The low levels of LiHe₄H₂¹²⁺ as a piece of the simple cubic lattice

Nuclei 1–7, of charges 2, 2, 1, 3, 1, 2, 2, are fixed at (0,1,0), (1,0,0), (1,1,0), (1,1,1), (1,1,2), (1,2,0) and (2,1,0). An electron in ℝ³, at distances r₁, …, r₇ from them, has H = −½Δ − 2/r₁ − 2/r₂ − 1/r₃ − 3/r₄ − 1/r₅ − 2/r₆ − 2/r₇ in atomic units. Which levels lie below −5.78, and in what order?

Bounds are rounded outwards (lower ones down, upper ones up). Gaps come from the printed bounds.

The point group C₄v makes the sites within {1,2,6,7} equivalent. Its 5 symmetry sectors are named here by a function that belongs to each, about the centroid, (s) being the invariant one and φ the azimuth; (x,y) is 2-fold. The second level of (s) is called 2(s). One s orbital on each of the 7 sites spans 4×(s), (x,y) and (x²−y²), and the 21 p orbitals span 5×(s), 6×(x,y), (xy), 2×(x²−y²) and (sin 4φ).

The table gives the distances Rᵢⱼ and, from their unrounded values, the potential of the other charges Zⱼ and ⟨H⟩ (rounded up) in each nucleus's own 1s orbital.
site | to 1 | to 2 | to 3 | to 4 | to 5 | to 6 | to 7 | Σ Zⱼ/Rᵢⱼ | 1s energy
1 | 0 | 1.41 | 1 | 1.41 | 2.24 | 1.41 | 2 | 7.40 | −9.27
3 | 1 | 1 | 0 | 1 | 2 | 1 | 1 | 11.5 | −8.99
4 | 1.41 | 1.41 | 1 | 0 | 1 | 1.41 | 1.41 | 7.66 | −12.1
5 | 2.24 | 2.24 | 2 | 1 | 0 | 2.24 | 2.24 | 7.08 | −6.60

By Birman–Schwinger, the levels below −(3.4)²/2 are as many as the eigenvalues above 3.4 of Σ ZᵢPᵢₙ/n, where Zᵢ is site i's charge and Pᵢₙ projects on its shell n of Sturmians (hydrogen orbitals with exponent 3.4) in the inner product of −½Δ + 5.78. Past shell N, replacing 1/n by 0 can only lower that count, and by 1/(N+1) only raise it. The larger count is finite once 13/(N+1) < 3.4, from N = 3 on. Interval arithmetic gives these numbers of levels in each sector, and of states in all:
N | (s) | (x,y) | (xy) | (x²−y²) | others | states | time
2 | ≥1 | ≥0 | ≥0 | ≥0 | ≥0 | ≥1 | 9 ms
3 | 2–16 | 1–12 | 0–4 | 0–6 | 0–1 | 4–51 | 30 ms
4 | 2–6 | 1–4 | 0–1 | 0–1 | 0 | 4–16 | 30 ms
6 | 4–5 | 2 | 1 | 1 | 0 | 10–11 | 80 ms
8 | 5 | 2 | 1 | 1 | 0 | 11 | 0.2 s
So exactly 11 states, not counting spin, lie below −5.78.

Moving the exponent from 3.4 until a count changes encloses each level E.
level | N=4 (0.2 s) | N=8 (0.5 s) | N=11 (2.4 s) | functions | last gap/(−E)
1(s) | [−13.5, −11.1] | [−12.60, −12.37] | [−12.543, −12.449] | 586 | 0.8%
2(s) | [−11.2, −8.3] | [−10.49, −10.27] | [−10.433, −10.343] | 586 | 0.9%
3(s) | [−8.25, −5.49] | [−7.48, −7.35] | [−7.449, −7.410] | 586 | 0.5%
4(s) | [−7.73, −4.91] | [−6.940, −6.867] | [−6.926, −6.905] | 586 | 0.3%
5(s) | [−7.41, −3.67] | [−6.26, −5.95] | [−6.18, −6.07] | 586 | 2%
1(x,y) | [−10.1, −7.7] | [−9.45, −9.31] | [−9.414, −9.366] | 881 | 0.5%
2(x,y) | [−7.44, −4.69] | [−6.791, −6.704] | [−6.773, −6.746] | 881 | 0.4%
1(xy) | [−6.75, −4.40] | [−6.406, −6.373] | [−6.4015, −6.3956] | 403 | 0.09%
1(x²−y²) | [−9.29, −5.27] | [−8.09, −7.81] | [−8.022, −7.922] | 469 | 1%
Of 25 pairs of levels in different sectors, these columns order 8, 25 and 25. N = 11 proves 1(s) < 2(s) < 1(x,y) < 1(x²−y²) < 3(s) < 4(s) < 2(x,y) < 1(xy) < 5(s).

The first excitation, to 2(s), costs between 2.01 and 2.20.

With all lengths times 2, N = 11 gives 1(s) in [−8.61, −8.02], 2(s) in [−6.346, −6.254], 1(x,y) in [−5.93, −5.73], 1(x²−y²) in [−5.76, −5.48], 3(s) in [−5.46, −5.22], 4(s) in [−4.848, −4.756], 2(x,y) in [−4.837, −4.744], 1(xy) in [−4.291, −4.278] and 5(s) in [−4.52, −4.35]. So on the way 1(xy) crosses 5(s).